Ground-state energy of soft matter in 3 dimensions with the soft-core repulsion 1/(1 + (r/1.1)⁸)

Identical classical particles lie in 3 dimensions at mean density 1, with the pair energy v(r) = 1/(1 + (r/1.1)⁸). They may coincide. Bound e₀, the infimum of the energy per particle e over all periodic configurations, with any cell and any number of particles in it.

Bounds are rounded outwards (lower ones down, upper ones up). Unless stated otherwise, gaps come from the printed bounds, and shares of the gap are rounded so that they add up.

Poisson summation gives, for any smooth and rapidly falling radial h,
e = [ĥ(0) − h(0)]/2 + ½ Σ n (v − h)(r) + ½ Σ m ĥ(k),
where n is the mean number of partners at distance r, m ≥ 0 is the Bragg intensity at |k| > 0 (1 for each reciprocal vector of a lattice), and transforms use exp(−2πik·x). The first term is Cohn and Kumar's bound if h ≤ v and ĥ ≥ 0. Numerically v̂(0) = 7.109, and v̂ dips to −0.26 at k = 0.78, so h = v isn't allowed. The bcc crystal has its first Bragg shell at 1.122, and putting that at the dip would take (1.122/0.78)³ = 3.0 particles per site.

The best trial crystal from a wider scan, and four of its rivals, with each pair on a site costing v(0) = 1. Both v and e use the unrounded r, and e covers all shells, with the tail bounded.
crystal | per site | first three r (n) on other sites | v(r) | e, at most
fcc | 3 | 1.619 (36), 2.289 (18), 2.804 (72) | 0.0435, 0.00283, 0.000561 | 1.8370
ideal hcp | 3 | 1.619 (36), 2.289 (18), 2.644 (6) | 0.0435, 0.00283, 0.000898 | 1.8371
bcc | 3 | 1.574 (24), 1.817 (18), 2.57 (36) | 0.0539, 0.0177, 0.00113 | 1.8455
fcc | 2 | 1.414 (24), 2 (12), 2.449 (48) | 0.118, 0.00830, 0.00165 | 2.025
ideal hcp | 2 | 1.414 (24), 2 (12), 2.309 (4) | 0.118, 0.00830, 0.00264 | 2.025

A certificate of degree 3. With x = 0.5πr² and y = πk²/0.5, the transform takes x, x², x³ times e⁻ˣ to 1.5 − y, 3.75 − 5y + y², 13.125 − 26.25y + 10.5y² − y³ times 0.5^(−3/2) e⁻ʸ. So
h = (0.999 + 0.271x + 0.121x² − 0.0215x³) e⁻ˣ has
ĥ = 0.5^(−3/2) (1.5770625 − 0.311625y − 0.10475y² + 0.0215y³) e⁻ʸ.
Interval arithmetic proves h ≤ v and ĥ ≥ 0. It's nearly tight at r = 0 (v = 1.000, h = 0.9990), r = 1.61 (v = 0.04533, h = 0.04530) and k = 0.83 (ĥ = 0.00034). With ĥ(0) = 4.4606 it gives e₀ ≥ 1.73.

Higher degrees, verified in the same way, with the best of five widths. Gaps are relative to the correlation energy, 1.718, by which the upper bound undercuts the 3.555 of uncorrelated particles. The shells (uncertified) are the first with a weight over 0.001 in the relaxed optimum, the cheapest n, m ≥ 0 that obey Poisson's formula to that degree. No configuration need have them.
degree | x/πr² | r (n) | k (m) | lower bound | gap | seconds (for that width)
3 | 0.5 | 0 (1.7), 1.613 (39.5) | 0.832 (14.6) | 1.734 | 6.0% | 0.04
7 | 0.3 | 0 (1.79), 1.611 (38), 2.718 (96.9) | 0.814 (13.7) | 1.7887 | 2.8% | 0.06
15 | 0.25 | 0 (1.79), 1.608 (37.5), 2.644 (72.8) | 0.811 (13.4), 1.338 (27.7) | 1.7954 | 2.4% | 0.1
27 | 0.25 | 0 (1.79), 1.608 (37.4), 2.635 (69.6) | 0.811 (13.4), 1.329 (24.9) | 1.7959 | 2.4% | 0.2
41 | 0.25 | 0 (1.79), 1.608 (37.4), 2.635 (69.4) | 0.811 (13.4), 1.329 (24.9) | 1.7960 | 2.4% | 0.4
So 1.7960 ≤ e₀ ≤ 1.8370.

The gap, from unrounded values, shell by shell in the best trial state:
shell | n or m | share of gap
r = 0 | 2 | under 0.1%
r = 1.619 | 36 | 0.9%
r = 2.289 | 18 | 18.8%
k = 0.757 | 8 | 49.9%
k = 0.874 | 6 | 20.5%
k = 1.235 | 12 | 5.9%
Farther shells supply 4.0%.

The last h also proves e₀ ≥ 2.296ρ − 0.5 at every density ρ. If no two particles are closer than r₀, h ≤ v is only needed beyond it, and degree 41 gives e ≥ 1.7985 for r₀ = 0.05, e ≥ 1.8062 for r₀ = 0.1 and e ≥ 1.8381 for r₀ = 0.2. So no configuration that keeps all particles 0.2 apart can reach e₀.